Freezing one spin at a time: a lower bound for a seven-site piece of the triangular lattice in the Hubbard model

The sites, with one orbital each, lie on a triangular grid:

 1   2
   3   4   5
         6   7

The 10 nearest-neighbour bonds are 1–2–…–7, 1–3, 2–4, 4–6 and 5–7. The Hamiltonian is H = −t Σ hᵢⱼ + U Σ nᵢ↑nᵢ↓, where hᵢⱼ = Σσ (c†ᵢσ cⱼσ + h.c.) hops along a bond. Here t = −1 and U = 8, so energies are in units of |t|.

We bound E₀, the lowest energy of this finite lattice model with four electrons, from below using only 7×7 matrices.

Bounds are rounded outwards (lower ones down, upper ones up, after a tiny safety margin that can shift even round values), unless marked “about”. Gaps and percentages come from the printed numbers.

The one-electron levels are −2, −1 (three times), 0, 2 and 3, so four free electrons leave an open shell, with two in the three orbitals at −1. Minimizing the one-body part and the interaction separately gives about −6.00. From above, the best determinant found, with Sᶻ = 2, gives −4.999 and a Lanczos vector of spin 0 over 441 determinants gives E₀ ≤ −5.114, a correlation energy of 0.115.

Every multiplet has a state with two electrons of each spin. Write H = H↑ + H↓, where H↑ has the up spins' one-body terms and half of the interaction. The down electrons don't move in H↑ (a Falicov–Kimball model), so its minimum is found by freezing them on two sites, raising those by 4, and filling the lowest two levels. H↓ has the same minimum. There are 21 patterns, in 7 symmetry classes, and all were bounded in interval arithmetic in <0.01 s. A bond is cut if just one of its ends holds a frozen electron.

frozen on | equivalent patterns | bonds cut | moving electrons there | energy ≥
{1, 2} | 4 | 3 | 0.01 | −2.8184
{2, 5} | 4 | 6 | 0.01 | −2.7888
{1, 5} | 4 | 5 | 0.02 | −2.7551
{1, 7} | 1 | 4 | not unique | −2.7016
{2, 3} | 2 | 4 | 0.03 | −2.6903
{2, 4} | 4 | 5 | not unique | −2.2562
{1, 4} | 2 | 6 | not unique | −2.1827

With {1, 2} frozen, the filled levels are −1.818 and −1, and the next is −0.682. No pattern cuts fewer than its three bonds. Before rounding, the filled levels add up to the table's first energy, so E₀ ≥ 2×(−2.8184) = −5.6368. That closes 41% of the distance from −6.00 to the upper bound and leaves 455% of the correlation energy.

Nothing yet makes the frozen and the moving electrons share one density, as the two spins do at Sᶻ = 0 in any multiplet. Adding Σ wᵢ(nᵢ↑ − nᵢ↓) to H↑ and subtracting it from H↓ leaves H unchanged, and keeps the halves mirror images. A moving electron now pays wᵢ and a frozen one −wᵢ. The table gives mean densities per spin and site for the pattern above, each rounded on its own, and tuned values of w, with w₁ = 0.

equivalent sites | frozen | moving | trial state | w
1, 7 | 1/2 | 0.09 | 0.19 | 0
2, 3, 5, 6 | 1/4 | 0.35 | 0.35 | 0.01
4 | 0 | 0.41 | 0.23 | 0.42

lowest patterns now | bonds cut | filled levels' sum ≥ | Σw over the pattern | energy ≥
{2, 5} | 6 | −2.6414 | 0.02 | −2.6614
{1, 2} | 3 | −2.6483 | 0.01 | −2.6583
{2, 4} | 5 | −2.2268 | 0.43 | −2.6568
{1, 5} | 5 | −2.5769 | 0.01 | −2.5869
{1, 4} | 6 | −2.1511 | 0.42 | −2.5711
{2, 3} | 4 | −2.5356 | 0.02 | −2.5556

So E₀ ≥ 2×(−2.6614) = −5.3228, and the gap shrinks by 60%, to 182% of the correlation energy. For other U and electron numbers N the same steps give:

U | N | a lowest pattern at w = 0 | bonds cut | E₀ ≥ | with tuned w | E₀ ≤ (determinant)
−4 | 4 | {2, 3} | 4 | −11.431 | −11.282 | −10.401
0.5 | 4 | {1, 2} | 3 | −5.916 | −5.859 | −5.799
2 | 4 | {1, 2} | 3 | −5.777 | −5.600 | −5.349
4 | 4 | {1, 2} | 3 | −5.698 | −5.445 | −5.084
16 | 4 | {1, 2} | 3 | −5.598 | −5.245 | −4.999
8 | 2 | {2} | 3 | −3.795 | −3.457 | −2.999
8 | 6 | {1, 2, 3} | 2 | −5.741 | −5.531 | −3.585
8 | 8 | {1, 2, 4, 7} | 7 | 2.383 | 2.752 | 4.472
8 | 10 | {2, 3, 4, 5, 6} | 4 | 15.754 | 16.309 | 18.222